The transverse-field Ising model on a tube of 4 stacked triangles, at Γ = 2

With Pauli matrices on 12 sites, H = C − Γ Σ Xᵢ and C = Σ J ZᵢZⱼ over 21 bonds:
J = 1 on 1–2, 1–3, 1–4, 2–3, 2–5, 3–6, 4–5, 4–6, 4–7, 5–6, 5–8, 6–9, 7–8, 7–9, 7–10, 8–9, 8–11, 9–12, 10–11, 10–12, 11–12
Bound the lowest energy E₀.

Bounds are rounded outwards (lower ones down, upper ones up), and the values g(b) are rounded down before they are summed. Errors come from the printed bounds.

C is least, −13, in 6 configurations, such as {2,3,4,8,9,10} down, which frustrates 2–3, 5–6, 8–9, 11–12. So −13 − 12×2 = −37 ≤ E₀ ≤ −24, the energy with every X = 1. Give each site half of its bonds' energy, of size at most ½Σ|J|. Xᵢ anticommutes with that, so E₀ ≥ −6×√(2² + 1.5²) − 6×√(2² + 2²) ≥ −31.971. That ignores frustration. Sharing out only 0.9C, and bounding the rest by C's minimum, E₀ ≥ −0.1×13 − 6×√(2² + 1.35²) − 6×√(2² + 1.8²) ≥ −31.923.

No off-diagonal element is positive, so E₀ ≥ min Hψ/ψ over configurations, for any ψ > 0 (Barta). Take ψ = r^(C/2) with r = 0.814. If flipping site i raises C by 2bᵢ, then Hψ/ψ = Σ g(bᵢ) with g(b) = −b/2 − 2×0.814ᵇ, which is at least −2.879 at b = 4, −2.579 at 3, −2.326 at 2, −2.128 at 1, −2 at 0, −1.958 at −1, −2.019 at −2, −2.209 at −3, −2.556 at −4. The worst configuration at each value of C:
C | configurations | down spins of the worst | Hψ/ψ
−13 | 6 | {2,3,4,8,9,10} | 2g(4) + 2g(3) + 4g(2) + 4g(1) ≥ −28.732
−11 | 36 | {2,4,6,8,10} | 2g(4) + 2g(3) + 3g(2) + 3g(1) + g(0) + g(−1) ≥ −28.236
−9 | 108 | {2,3,4,8,10} | 2g(4) + 2g(3) + 2g(2) + 3g(1) + g(0) + g(−1) + g(−2) ≥ −27.929
−7 | 222 | {2,4,8,10} | 2g(4) + 2g(3) + 2g(2) + 2g(1) + 2g(−1) + 2g(−2) ≥ −27.778
−5 | 384 | {1,5,6,7} | 2g(4) + g(3) + 2g(2) + 2g(1) + 2g(0) + g(−1) + 2g(−3) ≥ −27.621
−3 | 588 | {1,3,5,7} | 2g(4) + g(3) + g(2) + 2g(1) + 2g(0) + g(−1) + g(−2) + 2g(−3) ≥ −27.314
−1 | 738 | {2,3,4,10} | g(4) + 2g(3) + 2g(1) + 3g(0) + 2g(−1) + 2g(−4) ≥ −27.321
1 | 732 | {2,4,10} | g(4) + 2g(3) + g(1) + 2g(0) + 3g(−1) + g(−2) + 2g(−4) ≥ −27.17
3 | 566 | {3,4,5} | g(3) + 3g(2) + 2g(1) + 2g(−2) + 3g(−3) + g(−4) ≥ −27.034
5 | 342 | {2,3,4} | g(4) + g(3) + 2g(1) + 2g(0) + g(−2) + 3g(−3) + 2g(−4) ≥ −27.472
7 | 192 | {2,4} | g(4) + g(3) + g(1) + g(0) + g(−1) + 2g(−2) + 3g(−3) + 2g(−4) ≥ −27.321
9 | 102 | {1,10} | 2g(3) + 4g(−1) + 2g(−2) + 4g(−4) ≥ −27.252
11 | 36 | {1,2,3,4} | g(2) + 2g(0) + 2g(−1) + g(−2) + 4g(−3) + 2g(−4) ≥ −26.209
13 | 24 | {1,2} | 3g(1) + 2g(−2) + 3g(−3) + 4g(−4) ≥ −27.273
15 | 18 | {1} | g(3) + 2g(−1) + g(−2) + 3g(−3) + 5g(−4) ≥ −27.921
21 | 2 | {} | 6g(−3) + 6g(−4) ≥ −28.59
So Barta's bound is E₀ ≥ −28.732.

The eigenvector certifies −26.54812 ≤ E₀ ≤ −26.54811. It has mean X ≈ 0.89, and weight ≈ 0.032 on the 6 minima of C. Optimized Barta and Rayleigh bounds, with sizes counted after symmetry, and errors from that upper end relative to the 2.54811 that it gains below −24:
  log ψ ∝ C (1 parameter): −28.705 (85%) and −26.456 (3.6%)
  a weight per bond (4 parameters): −28.072 (60%) and −26.473 (2.9%)
  + ZᵢZⱼ at distance 2 (7 parameters): −26.918 (15%) and −26.5423 (0.23%)
  + all ZᵢZⱼ (10 parameters): −26.727 (7.0%) and −26.5465 (0.063%)
  + any function of each bᵢ (13 parameters): −26.680 (5.2%) and −26.5474 (0.028%)
Minimizing ⟨H⟩ subject only to ⟨O†O⟩ ≥ 0 needs no enumeration. It gives −26.800 (9.9%; 32 moments) with O spanned by 1 and single Paulis, −26.800 (9.9%; 75 moments) with bond ZZ too and −26.561 (0.51%; 475 moments, 0.6 s) with all bond strings.

The two simple lower bounds at other fields, each retuned, with wC shared out among the sites and the rest bounded by C's minimum:
Γ | w | anticommutation ≥ | r | Barta ≥ | E₀ ≤
0.25 | 0.1 | −15.38 | 0.505 | −13.86 | −13.23
1 | 0.45 | −22.47 | 0.712 | −19.12 | −17.02
3 | 1 | −41.76 | 0.863 | −39.48 | −37.68
10 | 1 | −121.86 | 0.9528 | −121.21 | −120.51